An angle-dependent inverse-square term in three dimensions

(a) In polar coordinates in three dimensions, let K = −∇² − 4/r + V(θ)/r² with V = cos θ (ħ²/2m = 1). Decide whether K is bounded below on states with L_z = 1, and if so enclose its lowest energy E₀ there.
(b) As in (a), with V = 4 cos θ.
(c) As in (a), with V = 1 + 9 cos θ.

Bounds are rounded outwards (lower ones down, upper ones up). Gaps and percentages come from the rounded numbers as printed.

(a) Let Λ be the lowest level with L_z = 1 of the angular operator H = L² + V. The radial problem has Λ/r², so by Hardy's inequality K is bounded below in this sector if Λ > −1/4, and not if Λ < −1/4. Writing ψ = f(θ) sin θ e^(iϕ) turns H into −Δ + V on f, where Δf = f″ + 3f′ cot θ, with weight sin³θ, and V gains the constant 2. With c = cos θ ∈ [−1, 1] and the constant 2 included, V = c + 2.

For real W(θ), integrating ‖f′ + Wf‖² by parts gives H = A†A + U, with A = d/dθ + W and U = V + div W − W², where div W = W′ + 3W cot θ. As A†A ≥ 0, Λ ≥ inf U, and a number lies under U if the difference can be written with no negative term. With W = a sin θ, U = a²c² + (4a + 1)c + 2 − a², and inf U is largest near a = −0.246. For W = −(1/4) sin θ,
  div W = −c and W² = 1/16 − c²/16
  U = c²/16 + 31/16
  U − 31/16 = c²/16 ≥ 0
so Λ ≥ 31/16 = 1.9375.

Take f = 1 − c/4, so that f′ = (1/4) sin θ. Averaging over the normalized measure, ⟨cⁿ⁺²⟩/⟨cⁿ⟩ = (n + 1)/(n + 5) and odd moments vanish, so ⟨c²⟩ = 1/5. Then
  norm = ⟨c²/16 − c/2 + 1⟩ = 1/80 + 1 = 81/80
  kinetic = ⟨−c²/16 + 1/16⟩ = −1/80 + 1/16 = 1/20
  potential = ⟨c³/16 − 3c²/8 + 2⟩ = −3/40 + 2 = 77/40
and Λ ≤ (1/20 + 77/40)/(81/80) = 158/81 < 1.95062.

So K is bounded below in this sector. Its Friedrichs extension has E₀ = −16/(1 + 2√(Λ + 1/4))², which increases with Λ: E₀ ≥ −16/(1 + 2√(35/16))² = −16/(1 + √35/2)² > −1.02132 and E₀ ≤ −16/(1 + 2√(713/324))² < −1.01676.

So −1.02132 ≤ E₀ ≤ −1.01676, a gap of 0.45% of the binding energy. Numerically (uncertified) E₀ ≈ −1.016858. On the same scale the lower bound misses it by 0.44%, and the upper by 0.0096%.

(b) With c = cos θ ∈ [−1, 1] and the constant 2 included, V = 4c + 2.

With W = (bc + a) sin θ, U = b²c⁴ + 2abc³ + (a² − b² + 5b)c² + (−2ab + 4a + 4)c − a² − b + 2, and inf U is largest near a = −0.929 and b = −0.117. For W = (−c/8 − 15/16) sin θ,
  div W = −5c²/8 − 15c/4 + 1/8 and W² = −c⁴/64 − 15c³/64 − 221c²/256 + 15c/64 + 225/256
  U = c⁴/64 + 15c³/64 + 61c²/256 + c/64 + 319/256
  U − 249/200 = (c + 1/30)²[(c + 1)(c/64 + 209/960) + 1/200] + (7c/13500 + 457/540000) ≥ 0
so Λ ≥ 249/200 = 1.245.

Take f = 1 − c + c²/3, so that f′ = (1 − 2c/3) sin θ. Averaging over the normalized measure, ⟨cⁿ⁺²⟩/⟨cⁿ⟩ = (n + 1)/(n + 5) and odd moments vanish, so ⟨c²⟩ = 1/5 and ⟨c⁴⟩ = 3/35. Then
  norm = ⟨c⁴/9 − 2c³/3 + 5c²/3 − 2c + 1⟩ = 1/105 + 1/3 + 1 = 47/35
  kinetic = ⟨−4c⁴/9 + 4c³/3 − 5c²/9 − 4c/3 + 1⟩ = −4/105 − 1/9 + 1 = 268/315
  potential = ⟨4c⁵/9 − 22c⁴/9 + 16c³/3 − 14c²/3 + 2⟩ = −22/105 − 14/15 + 2 = 6/7
and Λ ≤ (268/315 + 6/7)/(47/35) = 538/423 < 1.2719.

So K is bounded below in this sector. Its Friedrichs extension has E₀ = −16/(1 + 2√(Λ + 1/4))², which increases with Λ: E₀ ≥ −16/(1 + 2√(299/200))² > −1.3479 and E₀ ≤ −16/(1 + 2√(2575/1692))² < −1.3308.

So −1.3479 ≤ E₀ ≤ −1.3308, a gap of 1.3% of the binding energy. Numerically (uncertified) E₀ ≈ −1.33214. On the same scale the lower bound misses it by 1.2%, and the upper by 0.10%.

(c) With c = cos θ ∈ [−1, 1] and the constant 2 included, V = 9c + 3.

With W = (bc + a) sin θ, U = b²c⁴ + 2abc³ + (a² − b² + 5b)c² + (−2ab + 4a + 9)c − a² − b + 3, and inf U is largest near a = −1.79 and b = −0.292. For W = (−7c/25 − 89/50) sin θ,
  div W = −7c²/5 − 178c/25 + 7/25 and W² = −49c⁴/625 − 623c³/625 − 309c²/100 + 623c/625 + 7921/2500
  U = 49c⁴/625 + 623c³/625 + 169c²/100 + 552c/625 + 279/2500
  U + 7/200 = (c + 3/8)²[(c + 1)(49c/625 + 2149/2500) + 427/8000] + (1/16)(c + 213/400)² + 157/320000 ≥ 0
so Λ ≥ −7/200 > −0.04.

Take f = 1 − 2c + 3c²/2, so that f′ = (2 − 3c) sin θ. Averaging over the normalized measure, ⟨cⁿ⁺²⟩/⟨cⁿ⟩ = (n + 1)/(n + 5) and odd moments vanish, so ⟨c²⟩ = 1/5 and ⟨c⁴⟩ = 3/35. Then
  norm = ⟨9c⁴/4 − 6c³ + 7c² − 4c + 1⟩ = 27/140 + 7/5 + 1 = 363/140
  kinetic = ⟨−9c⁴ + 12c³ + 5c² − 12c + 4⟩ = −27/35 + 1 + 4 = 148/35
  potential = ⟨81c⁵/4 − 189c⁴/4 + 45c³ − 15c² − 3c + 3⟩ = −81/20 − 3 + 3 = −81/20
and Λ ≤ (148/35 − 81/20)/(363/140) = 25/363 < 0.07.

So K is bounded below in this sector. Its Friedrichs extension has E₀ = −16/(1 + 2√(Λ + 1/4))², which increases with Λ: E₀ ≥ −16/(1 + 2√(43/200))² > −4.31 and E₀ ≤ −16/(1 + 2√(463/1452))² < −3.52.

So −4.31 ≤ E₀ ≤ −3.52, a gap of 21% of the binding energy. Numerically (uncertified) E₀ ≈ −3.835. On the same scale the lower bound misses it by 12%, and the upper by 8.2%.